Gap of a valence-bond solid of spins 5/2 and 2

An infinite chain repeats the sites A, B, C, D, of spins 5/2, 2, 2, 5/2. H = Σhᵢ has P(7/2) + P(9/2) on AB, 3P(3) + 3P(4) on BC, P(7/2) + P(9/2) on CD and P(3) + P(4) + P(5) on DA, where P(J) projects two neighbours on total spin J. Bound the bulk gap Δ.

All bounds are rounded outwards (lower ones down, upper ones up). The percentage width comes from the printed bounds, as does the percentage after “at least”, which is rounded down.

The ground state Ω has n = 2, 2, 2, 3 spin-½ singlets on AB, BC, CD, DA, which caps J at 5/2, 2, 5/2, 2, and is unique by the AKLT argument. With x = Sᵢ·Sᵢ₊₁:
AB, CD: J = 1/2, 3/2, 5/2, 7/2, 9/2 has x = −7, −11/2, −3, 1/2, 5, so h = −(x + 7)(2x + 11)(x + 3)(6x − 35)/10080
BC: J = 0, 1, 2, 3, 4 has x = −6, −5, −3, 0, 4, so h = −(x + 6)(x + 5)(x + 3)(3x − 14)/420
DA: J = 0, 1, 2, 3, 4, 5 has x = −35/4, −31/4, −23/4, −11/4, 5/4, 25/4, so h = (4x + 35)(4x + 31)(4x + 23)(48x² − 408x + 755)/12902400

Upper bounds. The single mode ΣuᵢSᵢᶻΩ is orthogonal to Ω. Sᵢᶻ raises a bond's total spin J by at most 1, so the bond costs K|uᵢ − uᵢ₊₁|², with K the product of the top J's probability, the mean squared matrix element and the first penalty. Correlations are ⟨SᵢᶻSⱼᶻ⟩ = (Sᵢ+1)(Sⱼ+1)/3 times −n/(n+2) for each bond between.
bond | J: probability | squared element | K | −n/(n+2)
AB | 1/2: 3/10, 3/2: 21/50, 5/2: 7/25 | 5/2 → 7/2: 6/7 | 6/25 | −1/2
BC | 0: 1/5, 1: 9/20, 2: 7/20 | 2 → 3: 4/5 | 21/25 | −1/2
CD | 1/2: 3/10, 3/2: 21/50, 5/2: 7/25 | 5/2 → 7/2: 6/7 | 6/25 | −1/2
DA | 0: 2/9, 1: 7/15, 2: 14/45 | 2 → 3: 27/20 | 21/50 | −3/5
For uᵢ = (−1)ⁱ a cell has energy 174/25 and squared norm 4541/111, so Δ ≤ 0.171. Multiplying uᵢ by 3, 1, 1, 3 on A, B, C, D changes these to 654/25 and 6871/37, so Δ ≤ 0.141. Optimizing a plane wave that alters Ω's matrix-product tensors on 1, 2, 3 sites (29, 145, 685 parameters, 3 s) gives Δ ≤ 0.130, 0.102, 0.0966 at a phase per cell of 0. On 2 sites, waves with Sᶻ = 0, 1, 2 give 0.102, 0.102, 0.279.

On three sites the penalized spins of the two bonds overlap by 6j symbols. The lowest sectors of h₁ + h₂ with several states in which both bonds can be penalized:
sites | total spin | bond spins | overlaps | least nonzero level
ABC | 5/2 | 7/2,9/2 × 3,4 | [[22√7/105,8√5/105], [√35/42,1/42]] | 8575E⁴ − 68600E³ + 179473E² − 169092E + 49653 = 0, E = 0.5615
ABC | 7/2 | 7/2,9/2 × 3,4 | [[√210/21,√66/21], [√231/42,√15/42]] | 686E⁴ − 5488E³ + 13517E² − 10164E + 1485 = 0, E = 0.1909
ABC | 9/2 | 7/2,9/2 × 3,4 | [[2√21/21,8√3/21], [√15/6,√105/42]] | 6/7
CDA | 2 | 7/2,9/2 × 3,4 | [[22√7/105,8√5/105], [√35/42,1/42]] | 8575E⁴ − 34300E³ + 48391E² − 28182E + 5517 = 0, E = 0.4030
CDA | 3 | 7/2,9/2 × 3,4,5 | [[29√210/630,13√2/42,√33/63], [√2310/126,√22/42,√3/126]] | (E − 1)(48020E⁴ − 192080E³ + 249557E² − 114954E + 9900) = 0, E = 0.1104
CDA | 4 | 7/2,9/2 × 3,4,5 | [[√154/42,3√10/14,√35/21], [√770/42,3√2/14,√7/42]] | (E − 1)(E − 2)(196E² − 392E + 165) = 0, E = (14 − √31)/14
BCD has the same least levels as ABC.
DAB has the same least levels as CDA.
Over all sectors, listed or not, the nonzero levels are at least 0.1909 on ABC and BCD; 0.1103 on CDA and DAB. As H² ≥ Σ(hᵢ + hᵢ₊₁)² − Σhᵢ², and h² is at most its largest weight times h, H² ≥ γH holds with γ, set by BC, equal to 0.1909 + 0.1909 − 3, which is not positive.

Lower bounds. Let εₘ be the least nonzero level of m consecutive terms with open ends. Terms more than 1 apart commute, so their products are ≥ 0, and ‖h‖ ≤ 3. Squaring the block and adding its translates, as Knabe did, then gives Δ ≥ (mεₘ − 3)/(m − 1), which no length below makes positive. More flexibly, a semidefinite program makes Σᵢⱼhᵢhⱼ/(m − |i − j|) − γΣhᵢ/m + Y⊗1 − 1⊗Y ≥ 0 on the block, where Y acts on the excited states of m − 1 terms, within each total spin. Over all translates Y cancels and only distant products are missing, so H² ≥ γH and Δ ≥ γ.
m | largest matrix | εₘ ≥ | its total spin and sites | unknowns in Y | γ | seconds
2 | 5 | 0.1103 | 3, CDA | 9 | fails (≈ −0.96) | 0.09
3 | 20 | 0.1013 | 1, CDAB | 170 | fails (≈ −0.068) | 0.4
4 | 95 | 0.1070 | 3, BCDAB | 3356 | 0.0704 | 13
5 | 470 | 0.1098 | 1/2, ABCDAB | – | not run | 2

What mattered at m = 4. Each version of that inequality is limited by a worst block state (uncertified), whose products at distance 0, 1, … add up to about the best γ, in units of its energy.
version | % of its energy in the leading parts of h | products by distance | γ
Y = 0 | AB(7/2): 29, CD(7/2): 29, BC(3): 16, DA(3): 16, the rest: 10 | 1.380, −1.779, 0.220, 0.006 | none
no products beyond distance 1 | AB(7/2): 26, CD(7/2): 26, DA(3): 16, BC(3): 14, the rest: 18 | 1.346, −1.624 | none
full | DA(3): 30, AB(7/2): 27, CD(7/2): 27, BC(3): 8, the rest: 8 | 1.1812, −1.2823, 0.1646, 0.0070 | 0.0704

So 0.0704 ≤ Δ ≤ 0.0966, a width of 27% of the upper bound. The bound from the best explicit u above is too high by at least 45%.